Consistent marginals for the spin-(1, ½, ½, ½) Heisenberg AB₃ chain

Each cell n ∈ ℤ has spins aₙ, bₙ, cₙ and dₙ of lengths 1, ½, ½ and ½ (ħ = 1), and

H = Σₙ [aₙ·bₙ + aₙ·cₙ + aₙ·dₙ + bₙ·aₙ₊₁ + cₙ·aₙ₊₁ + dₙ·aₙ₊₁].

Bound the ground-state energy per cell, e, by requiring a cluster's density matrix to look translation invariant.

Gaps and percentages come from the printed, rounded numbers, unless stated otherwise. A tiny safety margin can put a bound just below a level that is a round number.

On the consecutive sites a₁, b₁, c₁, d₁, a₂, b₂, c₂, d₂ (written a₁…d₂), sharing each term equally among its copies gives

K = (1/2) (a₁·b₁ + a₂·b₂ + a₁·c₁ + a₂·c₂ + a₁·d₁ + a₂·d₂) + b₁·a₂ + c₁·a₂ + d₁·a₂,

whose translates add up to H. The lowest sectors of K begin at −3.750 for total spin 0 (19 multiplets), −4.1272 for 1 (43) and −3.646 for 2 (40). So e ≥ −4.128 (bounds are verified and rounded outwards). Averaged over translations, the true state has the same reduced density matrix (marginal) on a₁…d₁ and a₂…d₂, and minimizing ⟨K⟩ under that condition raises the bound to −4. To see what matters, each row below requires one more operator to have the same mean on all its copies in the cluster. Each was picked for its gain and simplicity, from up to 13 tried at that step.

operator | copies' means in the previous optimal density matrix | e ≥ | part of the full gain so far | lost if only this row is dropped (from unrounded values)
{bₙ·aₙ, aₙ·cₙ} (anticommutator) | 0.92, 0.58 | −4.098 | 23% | under 0.1%
aₙ·dₙ | −0.79, −0.56 | −4.055 | 57% | 57%
aₙ·bₙ | −0.71, −0.60 | −4.045 | 65% | 35%
aₙ·cₙ | −0.76, −0.59 | −4 | 100% | 35%

The multipliers of these conditions add terms that cancel between translates. Rounded, they give the certificate

K′ = a₂·b₂ + a₂·c₂ + a₂·d₂ + b₁·a₂ + c₁·a₂ + d₁·a₂.

The multiplier of {bₙ·aₙ, aₙ·cₙ} rounds to zero. The cluster also holds a₁, which this operator leaves free but the sectors count. The lowest sectors of K′ begin at −4.00000 for total spin 1, −4 for 2 and −4 for 3. So e ≥ −4.00001. The last row's −4 was confirmed in exact arithmetic, in a separate certificate.

Matrix-product states of bond dimension χ give e ≤ −3.514 (χ = 2), −3.821 (χ = 4), −3.860 (χ = 8) and −3.861 (χ = 16 to 32). The best product state found has −3.000, so the correlation energy is about 0.861. The table's three lower bounds impose no condition, equal means for the terms of H, and equal marginals. The gap from the third to −3.861 is given relative to the correlation energy.

best cluster tried of each length | states | no condition | terms of H | marginals | gap | time
a₁…a₂ | 72 | −4.5 | −4.5 | −4.5 | 74% | 0.1 s
a₁…b₂ | 144 | −4.536 | −4.5 | −4.5 | 74% | 0.2 s
b₁…d₂ | 192 | −4 | −4 | −4 | 16% | 0.1 s
a₁…d₂ | 576 | −4.128 | −4 | −4 | 16% | 0.2 s
b₁…b₃ | 1152 | −4.109 | −3.995 | −3.956 | 11% | 0.4 s
b₁…c₃ | 2304 | −4.036 | −3.977 | −3.937 | 8.8% | 1 s
b₁…d₃ | 4608 | −3.937 | −3.926 | −3.926 | 7.5% | 3 s

Hence −3.926 ≤ e ≤ −3.861. The lower bound comes from the marginals on b₁…d₃, by a separate certificate that is not printed. On b₁…d₃, operators outside H add nothing to the digits of −3.926.

uncertified mean | optimum on 8 spins | on 11 | trial state
aₙ·bₙ | −0.667 | −0.654 | −0.644
aₙ·cₙ | −0.667 | −0.654 | −0.644
aₙ·dₙ | −0.667 | −0.654 | −0.644
bₙ·aₙ₊₁ | −0.667 | −0.654 | −0.644
cₙ·aₙ₊₁ | −0.667 | −0.654 | −0.644
dₙ·aₙ₊₁ | −0.667 | −0.654 | −0.644
{bₙ·aₙ, aₙ·cₙ} | 0.733 | 0.704 | 0.679

The optimum has entropy 1.59 bits on a₁…d₂ but 2.30 on a₁…d₁, a drop that no translation-invariant state can have. On b₁…d₃ the drop is 0.070 bits.